Casimir bounds for a Heisenberg magnet on a graph of eleven sites and eleven bonds

Site i has spin sᵢ and spin vector Sᵢ (ħ = 1). Enclose the lowest eigenvalue E₀ of
  (a) H = S₁·S₂ + S₂·S₃ + S₂·S₄ + S₄·S₅ + S₅·S₆ + S₅·S₇ + S₆·S₈ + S₇·S₉ + S₇·S₁₀ + S₈·S₁₁ + S₁₀·S₁₁, with all spins 1
  (b) H = S₁·S₂ + S₂·S₃ + S₂·S₄ + S₄·S₅ + S₅·S₆ + S₅·S₇ + S₆·S₈ + S₇·S₉ + S₇·S₁₀ + S₈·S₁₁ + S₁₀·S₁₁, with all spins 1/2
  (c) H = −S₁·S₂ + 2S₂·S₃ + 3S₂·S₄ − S₄·S₅ − S₅·S₆ + 3S₅·S₇ + 3S₆·S₈ + 2S₇·S₉ − S₇·S₁₀ + 3S₈·S₁₁ + 2S₁₀·S₁₁, with all spins 1/2
  (d) H = 4S₁·S₂ + 4S₂·S₃ + 5S₂·S₄ + 2S₄·S₅ + 2S₅·S₆ + 2S₅·S₇ + 4S₆·S₈ + 5S₇·S₉ + 5S₇·S₁₀ + 5S₈·S₁₁ + 2S₁₀·S₁₁, with spin 3/2 on sites 1, 3, 5 and 8; 2 on sites 2, 6, 7, 10 and 11; 1 on sites 4 and 9

Bounds are rounded outwards (lower ones down, upper ones up). Percentages come from the rounded numbers as printed.

(a) Giving each term its own lowest eigenvalue, E₀ ≥ −22. Larger blocks can do better, and the addition of angular momenta solves some of them.

If the spins of two groups of sites add up to p ≥ q, the scalar product of their spin vectors is at least −q(p + 1). Allowing stars (a site with some of its neighbours), write H as the sum of the left sides in
  S₇·S₉ ≥ −1·2 = −2
  S₂·(S₁ + S₃ + S₄) ≥ −1·4 = −4
  S₅·(S₄ + S₆ + S₇) ≥ −4
  S₈·(S₆ + S₁₁) ≥ −1·3 = −3
  S₁₀·(S₇ + S₁₁) ≥ −3
So E₀ ≥ −16.

For an upper bound, take the state with
  S₁ + S₃ + S₄ (spin 3) and S₂ coupled to spin 2 up, with scalar product −4 and ⟨S₁ᶻ⟩ = ⟨S₃ᶻ⟩ = ⟨S₄ᶻ⟩ = 8/9, ⟨S₂ᶻ⟩ = −2/3
  S₅ + S₉ + S₁₀ (spin 3) and S₇ coupled to spin 2 down, with scalar product −4 and ⟨S₅ᶻ⟩ = ⟨S₉ᶻ⟩ = ⟨S₁₀ᶻ⟩ = −8/9, ⟨S₇ᶻ⟩ = 2/3
  S₈ and S₆ + S₁₁ (spin 2) coupled to spin 1 up, with scalar product −3 and ⟨S₆ᶻ⟩ = ⟨S₁₁ᶻ⟩ = 3/4, ⟨S₈ᶻ⟩ = −1/2
In a group of sites at its largest spin p, Sᵢ acts as sᵢ/p times the group's spin, and an inner bond gives sᵢsⱼ. The moments follow from a rule: if spins p and q are coupled to total spin S with Sᶻ = S, the first has the mean z component [S(S+1) + p(p+1) − q(q+1)]/(2S + 2). A bond between separate factors of the state gives ⟨Sᵢᶻ⟩⟨Sⱼᶻ⟩. This gives ⟨H⟩ = −4/3 − 4/3 − 4/3 + (8/9)·(−8/9) + (−8/9)·(3/4) − 4/3 − 3/2 − 4/3 − 4/3 − 3/2 + (−8/9)·(3/4) = −1063/81 ≤ −13.1234.

Hence −16 ≤ E₀ ≤ −13.1234, a gap of 22% of the trial energy's depth below the spectrum's mean (at 0).

(b) Term by term, E₀ ≥ −33/4.

Allowing stars, write H as the sum of the left sides in
  S₇·S₉ ≥ −(1/2)·(3/2) = −3/4
  S₂·(S₁ + S₃ + S₄) ≥ −(1/2)·(5/2) = −5/4
  S₅·(S₄ + S₆ + S₇) ≥ −5/4
  S₈·(S₆ + S₁₁) ≥ −(1/2)·2 = −1
  S₁₀·(S₇ + S₁₁) ≥ −1
So E₀ ≥ −21/4 = −5.25.

For an upper bound, take the state with
  S₁ + S₃ (spin 1) and S₂ coupled to spin 1/2 up, with scalar product −1 and ⟨S₁ᶻ⟩ = ⟨S₃ᶻ⟩ = 1/3, ⟨S₂ᶻ⟩ = −1/6
  the singlets S₁₀·S₁₁ = S₄·S₅ = S₆·S₈ = S₇·S₉ = −3/4
This gives ⟨H⟩ = −1/2 − 1/2 − 3/4 − 3/4 − 3/4 − 3/4 = −4.

Hence −5.25 ≤ E₀ ≤ −4, a gap of 31% of the trial energy's depth below the spectrum's mean (at 0). Numerically (uncertified) E₀ ≈ −4.6510, so the upper bound has 52% of the slack.

(c) Term by term, E₀ ≥ −29/2.

Allowing stars, write H as the sum of the left sides in
  −S₁·S₂ ≥ −1/4
  −S₄·S₅ ≥ −1/4
  −S₅·S₆ ≥ −1/4
  −S₇·S₁₀ ≥ −1/4
  S₂·S₄ ≥ −3/4
  S₅·S₇ ≥ −3/4
  2S₁₀·S₁₁ ≥ −2·(1/2)·(3/2) = −3/2
  2S₂·(S₃ + S₄) ≥ −2·(1/2)·2 = −2
  2S₇·(S₅ + S₉) ≥ −2
  3S₈·(S₆ + S₁₁) ≥ −3·(1/2)·2 = −3
The shared terms add up: 1 + 2 = 3 for S₂·S₄, S₅·S₇. So E₀ ≥ −11.

For an upper bound, take the state with
  S₃ + S₄ (spin 1) and S₁ + S₂ (spin 1) coupled to spin 0, with scalar product −2
  S₅ + S₉ (spin 1) and S₇ coupled to spin 1/2 up, with scalar product −1 and ⟨S₅ᶻ⟩ = ⟨S₉ᶻ⟩ = 1/3, ⟨S₇ᶻ⟩ = −1/6
  S₆ + S₁₁ (spin 1) and S₈ + S₁₀ (spin 1) coupled to spin 0, with scalar product −2
This gives ⟨H⟩ = −1/4 + 2·(−1/2) + 3·(−1/2) + 3·(−1/2) + 3·(−1/2) + 2·(−1/2) + 3·(−1/2) + 2·(−1/2) = −37/4 = −9.25.

Hence −11 ≤ E₀ ≤ −9.25, a gap of 19% of the trial energy's depth below the spectrum's mean (at 0). Numerically E₀ ≈ −9.7268, so the lower bound has 73% of the slack.

(d) Term by term, E₀ ≥ −343/2.

Allowing stars, write H as the sum of the left sides in
  4S₂·(S₁ + S₃ + S₄) ≥ −4·2·5 = −40
  S₄·(S₂ + S₅) ≥ −1·(9/2) = −9/2
  S₅·(S₄ + S₆) ≥ −(3/2)·4 = −6
  S₆·(S₅ + S₈) ≥ −2·4 = −8
  3S₇·(S₉ + S₁₀) ≥ −3·2·4 = −24
  2S₇·(S₅ + S₉ + S₁₀) ≥ −2·2·(11/2) = −22
  3S₈·(S₆ + S₁₁) ≥ −3·(3/2)·5 = −45/2
  2S₁₁·(S₈ + S₁₀) ≥ −2·2·(9/2) = −18
Here 4 + 1 = 5 for S₂·S₄; 1 + 1 = 2 for S₄·S₅, S₅·S₆; 1 + 3 = 4 for S₆·S₈; 3 + 2 = 5 for S₇·S₉, S₇·S₁₀, S₈·S₁₁. So E₀ ≥ −145.

For an upper bound, take the state with
  S₁ + S₃ + S₄ (spin 4) and S₂ coupled to spin 2 up, with scalar product −10 and ⟨S₁ᶻ⟩ = ⟨S₃ᶻ⟩ = 5/4, ⟨S₂ᶻ⟩ = −4/3, ⟨S₄ᶻ⟩ = 5/6
  S₅ + S₉ + S₁₀ (spin 9/2) and S₇ coupled to spin 5/2 down, with scalar product −11 and ⟨S₅ᶻ⟩ = −55/42, ⟨S₇ᶻ⟩ = 10/7, ⟨S₉ᶻ⟩ = −55/63, ⟨S₁₀ᶻ⟩ = −110/63
  S₆ + S₁₁ (spin 4) and S₈ coupled to spin 5/2 up, with scalar product −15/2 and ⟨S₆ᶻ⟩ = ⟨S₁₁ᶻ⟩ = 25/14, ⟨S₈ᶻ⟩ = −15/14
This gives ⟨H⟩ = 4·(−15/4) + 4·(−15/4) + 5·(−5/2) + 2·(5/6)·(−55/42) + 2·(−55/42)·(25/14) + 2·(−11/3) + 4·(−15/4) + 5·(−22/9) + 5·(−44/9) + 5·(−15/4) + 2·(−110/63)·(25/14) ≤ −133.3452.

Hence −145 ≤ E₀ ≤ −133.3452, a gap of 8.7% of the trial energy's depth below the spectrum's mean (at 0).